The spin of six strongly repelling electrons on a seven-site cluster with 12 bonds

The seven sites have one orbital each, and the 12 bonds are 1–2–3–4, 1–4, 1–5, 1–7, 2–4, 2–5, 2–6, 2–7, 3–5 and 3–6. The Hamiltonian is H = −t Σ hᵢⱼ + U Σ nᵢ↑nᵢ↓, where hᵢⱼ = Σσ (c†ᵢσ cⱼσ + h.c.) hops along a bond. Here t = 1, so energies are in units of t.

This finite Hubbard model holds six electrons, and E(S) is its lowest energy with total spin S. Which spin does the ground state have at large U, and from which U on can that be proved?

Each U that suffices for the proof is rounded up, as are bounds marked ≤. Ratios come from the printed numbers.

The one-electron levels are −3.74943, −1, −0.14692, 0, 1, 1.54232 and 2.35402. The fully polarized state fills the lowest six, for an energy of −2.3540 at any U. There is one hole, and the product of the matrix elements −t is negative around the loop through sites 1, 2 and 4, so Nagaoka's sign condition fails. Let T be the hopping, P project on states with no doubly occupied site, and Q = 1 − P. At U = ∞ only PTP is left.

S | multiplets in P | in Q | lowest of T | lowest of PTP
0 | 35 | 455 | −9.7927 | −2.8988
1 | 63 | 525 | −9.6458 | −3.0315
2 | 35 | 105 | −7.6458 | −2.9516
3 | 7 | 0 | −2.3540 | −2.3540

The triplet wins at U = ∞, and since that state feels no repulsion, its energy E* ≈ −3.0315 is an upper bound at every U. For another spin, let γ be the height of PTP above E*, and κ the depth of T below E*, so that Q(H − E*)Q ≥ U − κ. With B = QTP, the Schur complement shows that this spin lies above E* once U > κ + ‖B(PTP − E*)⁻¹B†‖, and more crudely once U > κ + ‖B‖²/γ. For S = 2 the crude value is about 4.6143 + 17.67/0.0799. Keeping all of QHQ gives the exact U at which the spin passes E*. Each value is rounded up and verified (0.2 s in all), and covers every larger U. S = 3 has no states in Q, and stays above E*.

S | κ | γ | ‖B‖² | U that suffices: crude | with the resolvent | with all of QHQ
0 | 6.7612 | 0.1327 | 24.29 | 190 | 150 | 142
2 | 4.6143 | 0.0799 | 17.67 | 226 | 222 | 216

So the ground state is a triplet for every U ≥ 216. The crude test asks for 1.05 times that, and the resolvent for 1.03 times. The triplet's own energy is lower at finite U, and an upper bound found at one U holds for all smaller U. Using it in place of E* extends the proof a step at a time.

from U | E(1) ≤ | first other spin to reach it | proved down to U
216 | −3.1376 | 2 | 92.2
92.2 | −3.2794 | 2 | 51.9
51.9 | −3.4693 | 0 | 34.2
34.2 | −3.6893 | 0 | 24.7
24.7 | −3.9293 | 0 | 18.7
18.7 | −4.1942 | 0 | 14.5
14.5 | −4.4915 | 0 | 11.4
11.4 | −4.8238 | 0 | 8.88

Together these prove S = 1 for all U ≥ 8.88, where we stop. Uncertified values of E(S) − E*, for the spins that depend on U, are:

U | S = 0 | S = 1 | S = 2
10 | −1.624 | −1.994 | −1.422
20 | −0.832 | −1.093 | −0.737
50 | −0.250 | −0.454 | −0.259
100 | −0.055 | −0.229 | −0.092
200 | 0.039 | −0.115 | −0.006
500 | 0.095 | −0.046 | 0.045
1000 | 0.114 | −0.023 | 0.063

Other electron numbers N < 7 go the same way.

N | E* | other S | κ | γ | ‖B‖² | U with the resolvent | with all of QHQ
2 | −6.0038 (S = 0) | 1 | −1.2544 | 1.2544 | 0.00 | 0 | 0
3 | −6.2318 (S = 1/2) | 3/2 | −1.3355 | 1.3355 | 0.00 | 0 | 0
4 | −5.8950 (S = 1) | 0 | 3.6039 | 0.0595 | 22.57 | 251 | 243
4 | the same | 2 | −0.9987 | 0.9987 | 0.00 | 0 | 0
5 | −4.8020 (S = 1/2) | 3/2 | 3.8438 | 0.0495 | 18.91 | 336 | 330
5 | the same | 5/2 | −0.9057 | 0.9057 | 0.00 | 0 | 0